TM gap above band 1 of a square photonic crystal of round rods, with plane group p4mm

Light in the plane of an infinite crystal obeys −∇²E = (2πν)² εE, for the field perpendicular to the plane, where ν is 1 over the vacuum wavelength. The cell is spanned by perpendicular vectors of length 1. With centres in fractional coordinates, ε = 12 in a disc of radius 0.21 centred at (1/2, 1/2); and ε = 2 elsewhere. Bound max ν₁(k) and min ν₂(k) over the Brillouin zone.

Bounds, including that on |k|, are rounded outwards (lower ones down, upper ones up). So are the percentages that bound gap/midgap, which come from the printed bounds on ν.

Wave vectors are listed in the reciprocal basis, so exp(2πi G·r) is periodic for integers G = (h, j), and |G|² = h² + j². The discs fill f = π×0.21² ≈ 0.1385 of the cell. So ε has mean 3.385 and Fourier coefficients 10 × f F S, where F = 2J₁(x)/x at x = 2π|G| × radius, and S is the mean of exp(−2πi G·r) over the centres. These are the first few, with each entry calculated from unrounded values:

G | G² | x | F | S | coefficient
(1, 0) | 1 | 1.32 | 0.798 | −1 | −1.105
(1, 1) | 2 | 1.87 | 0.624 | 1 | 0.864
(2, 0) | 4 | 2.64 | 0.348 | 1 | 0.483
(2, 1) | 5 | 2.95 | 0.242 | −1 | −0.336
(2, 2) | 8 | 3.73 | 0.022 | 1 | 0.030
(3, 0) | 9 | 3.96 | −0.025 | −1 | 0.035
(3, 1) | 10 | 4.17 | −0.062 | 1 | −0.086

Write [g] for a function's matrix in the kept plane waves. Ritz's method, with [ε], gives upper bounds. By Cauchy–Schwarz, multiplication by a positive g is at least the operator that is [1/g]⁻¹ on those waves and 0 on the rest. Apply that to g = c − ε, with a constant c > 12. The omitted waves then decouple and see ε = c. So replacing [ε] by c − [1/g]⁻¹ gives lower bounds, so long as each omitted wave has |k + G|² ≥ cν².

For example, at k = (1/2, 0) keep the two waves with |k + G|² = 0.25, the next having 1.25. The better standing wave puts 0.1385 + 0.1105 of its square in the discs, so ν₁² ≤ 0.25/(0.2490×12 + 0.7510×2), or ν₁ ≤ 0.236. For ν = 0.212, c ≈ 27.81, and the replacement's larger eigenvalue is c − 1/(0.2490×0.063251 + 0.7510×0.038745) ≈ 5.512, at most |k|²/ν² ≈ 5.562. So ν₁ ≥ 0.212 there.

Symmetry and time reversal leave 1/8 of the zone, a triangle with corners Γ = (0, 0), X = (1/2, 0) and M = (1/2, 1/2). There |k| ≤ 0.708, so c = (least omitted |G| − 0.708)²/0.48², rounded down, serves up to ν = 0.48. Where a coarse search puts the edges:

waves | next G² | c | ν₁ at M | ν₂ at X | time
13 | 5 | 10.1 | ≤ 0.270, no lower bound | ≤ 0.328, no lower bound | 6 ms
45 | 16 | 47 | [0.2638, 0.2661] | [0.3230, 0.3248] | 13 ms
137 | 45 | 156 | [0.26555, 0.26588] | [0.32439, 0.32466] | 64 ms
349 | 113 | 427 | [0.265779, 0.265849] | [0.324577, 0.324635] | 0.5 s

With 349 waves, the symmetry points and corners have:

k | vacuum ν² | ν₁ | ν₂
Γ | 0, 1 (×4) | [0.000, 0.001] | [0.450, 0.451]
X | 1/4 (×2) | [0.222, 0.223] | [0.324, 0.325]
M | 1/2 (×4) | [0.265, 0.266] | [0.419, 0.420]

The quadratic form is convex in k. So on a triangle, the top Ritz value in the centre's lowest state is greatest at a corner, and bounds ν₁ from above. Five triangles give ν₁ ≤ 0.2728:

corners | its ν there
Γ, X, (1/4, 1/4) | 0.0357, 0.2600, 0.1854
(1/4, 1/4), X, (1/2, 1/4) | 0.2001, 0.2340, 0.2563
(1/4, 1/4), (1/2, 1/4), (3/8, 3/8) | 0.1967, 0.2573, 0.2496
(3/8, 3/8), (1/2, 1/4), (1/2, 3/8) | 0.2527, 0.2458, 0.2614
(3/8, 3/8), (1/2, 3/8), M | 0.2550, 0.2606, 0.2728

For ν₂, take the lower-bound form, replace it by its tangent in k at the centre, and add a large penalty, of rank one, on its own lowest state there. The least eigenvalue is then at most ν₂², and concave in k, so it's least at a corner. Five triangles give ν₂ ≥ 0.2951:

corners | its ν there
Γ, (1/4, 0), (1/4, 1/4) | 0.4384, 0.3887, 0.3808
(1/4, 0), (3/8, 1/8), (1/4, 1/4) | 0.3866, 0.3525, 0.3885
(1/4, 0), X, (3/8, 1/8) | 0.3827, 0.2990, 0.3538
(1/4, 1/4), X, (1/2, 1/4) | 0.3744, 0.2951, 0.3437
(1/4, 1/4), (1/2, 1/4), M | 0.3612, 0.3477, 0.3921

Now bisect the worst cell repeatedly, each half keeping its parent's bound if that is better.

triangles | max ν₁ ≤ | min ν₂ ≥ | gap/midgap ≥ | time
1 + 1 | 0.3439 | 0.2722 | not proved | 0.1 s
5 + 5 | 0.2728 | 0.2951 | 7.8% | 0.6 s
20 + 20 | 0.2659 | 0.3243 | 19.7% | 2.5 s
20 + 80 | 0.2659 | 0.3245 | 19.8% | 8.3 s

So 0.2659 < ν < 0.3245 has no TM mode. Conversely ν₁ ≥ 0.265779 at M and ν₂ ≤ 0.324635 at X, which encloses both edges and limits the ratio to 20.0%. Before rounding, the cutoff's uncertainty in those two levels makes up nearly all of the enclosures' combined width. Those two Ritz states hold 89% and 24% of their electric energy where ε = 12.

TE modes fill this gap: band 1 runs from 0 at Γ to above 0.419 at M.

With 145 waves and other sizes:

radius | max ν₁ | min ν₂
0.18 | [0.285, 0.287] | [0.337, 0.338]
0.2 | [0.271, 0.273] | [0.329, 0.330]
0.22 | [0.259, 0.261] | [0.319, 0.320]
0.24 | [0.249, 0.251] | [0.307, 0.309]

Raising ε anywhere lowers every frequency, so 0.287 < ν < 0.307 stays free of TM modes even if each radius errs independently by up to 0.03.